XY tree of five spins with a mode that stretches one bond and shortens another

With Pauli matrices X, Y, Z, and no cut-off on the quanta, whose energy is the unit,
H = h + a†a + gV(a + a†), g = 0.4,
h = 0.5(X₁X₂ + Y₁Y₂ + X₂X₃ + Y₂Y₃ + X₃X₄ + Y₃Y₄ + X₃X₅ + Y₃Y₅),
V = −X₂X₃ − Y₂Y₃ + X₃X₄ + Y₃Y₄.
Enclose the lowest energy E.

Bounds are rounded outwards (lower ones down, upper ones up). Gaps come from the printed numbers.

h has the lowest level −2.652. With |A|² = A†A, dropping |a + gV|² leaves h − 0.16V² ≥ −3.365, where
V² = 4 − 2(Z₂Z₃ + X₂X₄ + Y₂Y₄ + Z₃Z₄).
The bound ignores the commutators
C = [h, V] = −i(X₁Z₂Y₃ − Y₁Z₂X₃ − X₂Z₃Y₅ + Y₂Z₃X₅ + Z₃X₄Y₅ − Z₃Y₄X₅) + 2i(X₂Z₃Y₄ − Y₂Z₃X₄),
D = [V, C] = −2(X₁X₂ + Y₁Y₂) − 4(X₂X₃ + Y₂Y₃ + X₃X₄ + Y₃Y₄ + X₃X₅ + Y₃Y₅) + 2(X₁Z₂Z₃X₄ + Y₁Z₂Z₃Y₄ − X₂X₃Y₄Y₅ − X₂Y₃Y₄X₅ − Y₂X₃X₄Y₅ − Y₂Y₃X₄X₅) + 4(X₂Y₃X₄Y₅ + Y₂X₃Y₄X₅),
C†C = 14 − 2(Z₁Z₃ + X₂X₄ + Y₂Y₄ + Z₂Z₅ + Z₄Z₅) − 8Z₂Z₄ + 4(X₂X₅ + Y₂Y₅ + X₄X₅ + Y₄Y₅) + 4(X₁X₂X₃X₄ + X₁Y₂X₃Y₄ + Y₁X₂Y₃X₄ + Y₁Y₂Y₃Y₄) + 2(X₁X₂X₃X₅ + X₁Y₂X₃Y₅ + Y₁X₂Y₃X₅ + Y₁Y₂Y₃Y₅).

Eigenstates have ⟨[H, Va]⟩ = ⟨(C − V)a − gV²⟩ = 0. Adding cg times this and its adjoint turns the square into |a + g(1 − c)V − gcC|², and leaves h − g²[(1 + c²)V² − c(1 − c)D + c²C†C]. Its lowest level, a lower bound on E for any c, is at least −3.148 at c = 0.1, −3.101 at 0.15, −3.095 at 0.2, −3.131 at 0.25 and −3.211 at 0.3 (near the best of eleven values tried, 10 ms in all). For c = 0.2 the operator is
h − 0.1664V² + 0.0256D − 0.0064C†C = −0.7552 + 0.4488(X₁X₂ + Y₁Y₂) + 0.0128(Z₁Z₃ + Z₂Z₅ + Z₄Z₅) + 0.3976(X₂X₃ + Y₂Y₃ + X₃X₄ + Y₃Y₄ + X₃X₅ + Y₃Y₅) + 0.3328(Z₂Z₃ + Z₃Z₄) + 0.3456(X₂X₄ + Y₂Y₄) + 0.0512Z₂Z₄ − 0.0256(X₂X₅ + Y₂Y₅ + X₄X₅ + Y₄Y₅) − 0.0256(X₁X₂X₃X₄ + X₁Y₂X₃Y₄ + Y₁X₂Y₃X₄ + Y₁Y₂Y₃Y₄) + 0.0512(X₁Z₂Z₃X₄ + Y₁Z₂Z₃Y₄ − X₂X₃Y₄Y₅ − X₂Y₃Y₄X₅ − Y₂X₃X₄Y₅ − Y₂Y₃X₄X₅) − 0.0128(X₁X₂X₃X₅ + X₁Y₂X₃Y₅ + Y₁X₂Y₃X₅ + Y₁Y₂Y₃Y₅) + 0.1024(X₂Y₃X₄Y₅ + Y₂X₃Y₄X₅).

The adiabatic bound works with the coordinate q = (a + a†)/2 instead. The zero-point energy of an oscillator of frequency κ gives a†a ≥ (1 − κ²)q² − (1 − κ)/2, and what is left can be minimized at each q. The lowest level of h + 0.8qV is concave in q, so it lies above its chords, and its slope is at most 2.32 in size. At q = −1.4, −1.2, …, 1.4 it is at least −4.261, −3.843, −3.441, −3.077, −2.802, −2.658, −2.616, −2.653, −2.764, −2.95, −3.201, −3.504, −3.845, −4.212, −4.598. With κ = 0.3 the worst piece is −2.14 − 1.705q + 0.91q² − 0.35, at q ≈ 0.937, so E ≥ −3.289. A finer and wider grid gives −3.286 at κ = 0.3, and a coherent state at q = 0.8 gives E ≤ −2.863.

Ritz gives −2.852 with 1 quantum, −2.932 with 2, −2.9792 with 4 and −2.9834515 with 8. From below, E ≥ x if every 32×32 pivot Fₙ = h + n − x − (n + 1)g²VFₙ₊₁⁻¹V is positive, where a completed square shows Fₙ ≥ n/2 for large n. With that and Ritz at 18 quanta, E is in [−2.9834551, −2.9834550] (60 ms). Relative to the shift from h's level (≈ 0.331) the gaps are 115% (square), 34% (commutator) and 91% (adiabatic).

uncertified means | h | V² | D | C†C
lowest level at c = 0 | −2.52 | 5.26 | 18.78 | 24.14
at c = 0.2 | −2.46 | 5.48 | 16.75 | 24.27
Ritz state, with ⟨a†a⟩ ≈ 0.47 | −2.31 | 5.47 | 14.76 | 26.15

As g varies, with the lower bounds on the left:
g | square | commutator (c) | adiabatic (κ) | E | coherent state
0.1 | −2.689 | −2.672 (0.2) | −2.715 (0.92) | [−2.665, −2.664] | −2.654
0.2 | −2.806 | −2.736 (0.2) | −2.820 (0.75) | [−2.706, −2.705] | −2.663
0.3 | −3.021 | −2.861 (0.2) | −2.983 (0.55) | [−2.793, −2.792] | −2.693
0.4 | −3.365 | −3.095 (0.2) | −3.286 (0.3) | [−2.984, −2.983] | −2.863
0.6 | −4.580 | −4.222 (0.1) | −4.583 (0.1) | [−4.133, −4.132] | −4.105
0.8 | −6.602 | −6.276 (0.05) | −6.690 (0.05) | [−6.212, −6.211] | −6.202